The best order of 9 unequal ions in a linear harmonic trap

9 classical particles move on the x axis: 3 of kind A (charge q = 3, trap energy 2x²), 1 of kind B (charge q = 4, trap energy 1.5x²) and 5 of kind C (charge q = 4, trap energy 2x²). A pair at distance r adds qq′/r. Find the order in the ground state, and enclose its energy E₀.

Bounds, including the cost of other orders, are rounded outwards (lower ones down, upper ones up), and the closest rival's energy down and its slack up. Percentages come from the printed bounds.

Clusters first. Write each trap energy as kx²/2. The k total 35, so Lagrange's identity bounds the trap energy below by Σ_pairs kk′r²/70, and each pair can be minimized alone.
pair | number | energy | best r | minimum
AA | 3 | (8/35)r² + 9/r | 2.7 | 4.9996
AB | 3 | (6/35)r² + 12/r | 3.271 | 5.5028
AC | 15 | (8/35)r² + 12/r | 2.972 | 6.0566
BC | 5 | (6/35)r² + 16/r | 3.6 | 6.6662
CC | 10 | (8/35)r² + 16/r | 3.271 | 7.3371
So E₀ ≥ 229.05. The sum of a triple's three such pair energies has the minimum (certified as below) AAA 16.735 (×1), AAB 17.400 (×3), AAC 18.856 (×15), BAC 19.569 (×15), CAC 21.164 (×30), BCC 22.708 (×10), CCC 24.558 (×10). Each pair lies in 7 triples, and dividing the total by 7 gives E₀ ≥ 250.41. The 126 clusters of 4, divided by 21, give 268.08. The 126 clusters of 5, divided by 35, give 282.42.

In a fixed order each pair energy is convex in x′ − x, so it lies above its tangent at trial positions, a constant force qq′/r². The particles then decouple. With G the net force on one from the others, minimizing kx²/2 − Gx gives E ≥ E_trial − Σ (kx − G)²/(2k) for that whole order. Take BCCAAACCC at −4.39, −2.94, −1.82, −0.88, −0.09, 0.7, 1.62, 2.71, 3.99. For each later particle, a row gives the distance, the pair energy and the force on that particle.
B₁ | 1.45, 11.034, 7.61 | 2.57, 6.226, 2.422 | 3.51, 3.419, 0.974 | 4.3, 2.791, 0.649 | 5.09, 2.358, 0.463 | 6.01, 2.662, 0.443 | 7.1, 2.254, 0.317 | 8.38, 1.909, 0.228
C₂ | 1.12, 14.286, 12.755 | 2.06, 5.825, 2.828 | 2.85, 4.211, 1.477 | 3.64, 3.297, 0.906 | 4.56, 3.509, 0.769 | 5.65, 2.832, 0.501 | 6.93, 2.309, 0.333
C₃ | 0.94, 12.766, 13.581 | 1.73, 6.936, 4.009 | 2.52, 4.762, 1.89 | 3.44, 4.651, 1.352 | 4.53, 3.532, 0.78 | 5.81, 2.754, 0.474
A₄ | 0.79, 11.392, 14.421 | 1.58, 5.696, 3.605 | 2.5, 4.8, 1.92 | 3.59, 3.343, 0.931 | 4.87, 2.464, 0.506
A₅ | 0.79, 11.392, 14.421 | 1.71, 7.018, 4.104 | 2.8, 4.286, 1.531 | 4.08, 2.941, 0.721
A₆ | 0.92, 13.043, 14.178 | 2.01, 5.97, 2.97 | 3.29, 3.647, 1.109
C₇ | 1.09, 14.679, 13.467 | 2.37, 6.751, 2.849
C₈ | 1.28, 12.5, 9.766
particle | G | kx | slack
B₁ | −13.106 | −13.17 | 0.00068
C₂ | −11.959 | −11.76 | 0.0050
C₃ | −6.909 | −7.28 | 0.017
A₄ | −4 | −3.52 | 0.029
A₅ | −0.221 | −0.36 | 0.0024
A₆ | 3.028 | 2.8 | 0.0065
C₇ | 6.45 | 6.48 | 0.00011
C₈ | 10.731 | 10.84 | 0.0015
C₉ | 15.986 | 15.96 | 8.5×10⁻⁵
The rows' pair energies sum to 32.653 + 36.269 + 35.401 + 27.695 + 25.637 + 22.66 + 21.43 + 12.5, and the trap adds 107.142. The minimum for BCCAAACCC is therefore in [321.324, 321.387].

trial for BCCAAACCC | lower | upper | gap/E₀
equal spacing 1 from −4.1, matched to the equilibrium | 257 | 329 | 22%
equilibrium rounded to 0.1 | 320.4 | 321.5 | 0.34%
equilibrium rounded to 0.01 | 321.324 | 321.387 | 0.020%
equilibrium rounded to 0.001 | 321.3828 | 321.3843 | 0.00047%
Measured from the final upper bound, the cluster bounds leave 29%, 22%, 17% and 12%.

The closest rival, BCCCAAACC, taken at −4.44, −3, −1.87, −0.85, 0.03, 0.82, 1.64, 2.64, 3.93, has the unbalanced forces 0.034, 0.201, −0.165, −0.266, 0.164, 0.11, −0.2, 0.132, −0.05, so it can't go below its energy less its slack, 322.392 − 0.030 = 322.362. Certifying all 252 orders (up to reflection) at their equilibria, in interval arithmetic, took 0.7 s. The table has the lowest 14 and the highest two.
rank | order | spacings | E, at least
1 | BCCAAACCC | 1.44, 1.13, 0.93, 0.80, 0.79, 0.92, 1.09, 1.28 | 321.3842
2 | BCCCAAACC | 1.44, 1.12, 1.02, 0.88, 0.79, 0.82, 1.00, 1.29 | 322.39
3 | BCCAACACC | 1.44, 1.12, 0.93, 0.80, 0.88, 0.90, 1.00, 1.28 | 322.39
4 | BCACAACCC | 1.45, 1.04, 0.91, 0.88, 0.79, 0.92, 1.09, 1.28 | 322.56
5 | BCCACAACC | 1.44, 1.12, 0.93, 0.88, 0.87, 0.82, 1.00, 1.29 | 322.71
6 | BCAAACCCC | 1.45, 1.04, 0.83, 0.79, 0.88, 1.00, 1.09, 1.28 | 322.86
7 | BCAACACCC | 1.45, 1.04, 0.83, 0.87, 0.88, 0.92, 1.09, 1.28 | 323.03
8 | BCACACACC | 1.45, 1.04, 0.91, 0.89, 0.88, 0.90, 1.00, 1.28 | 323.59
9 | BCACCAACC | 1.44, 1.04, 0.91, 0.97, 0.87, 0.82, 1.00, 1.28 | 323.95
10 | BCAACCACC | 1.45, 1.04, 0.83, 0.88, 0.97, 0.90, 1.00, 1.28 | 324.10
11 | BCCCAACAC | 1.44, 1.12, 1.02, 0.88, 0.79, 0.91, 0.96, 1.20 | 324.41
12 | BCCAACCAC | 1.44, 1.12, 0.93, 0.80, 0.88, 1.00, 0.96, 1.20 | 324.47
13 | BCCACACAC | 1.44, 1.12, 0.93, 0.88, 0.88, 0.91, 0.96, 1.20 | 324.75
14 | BACCAACCC | 1.36, 0.99, 1.01, 0.88, 0.79, 0.92, 1.09, 1.28 | 324.89
251 | AACCCBCCA | 1.01, 0.93, 0.98, 0.96, 0.96, 0.98, 1.05, 1.07 | 347.60
252 | AACCBCCCA | 1.00, 0.93, 0.98, 0.95, 0.96, 0.99, 1.06, 1.07 | 348.03
The first equilibrium's energy is at most 321.3843. So 321.3842 ≤ E₀ ≤ 321.3843, and the ground state is BCCAAACCC. Any inequivalent order costs at least 1.0 more, about 0.31% of E₀.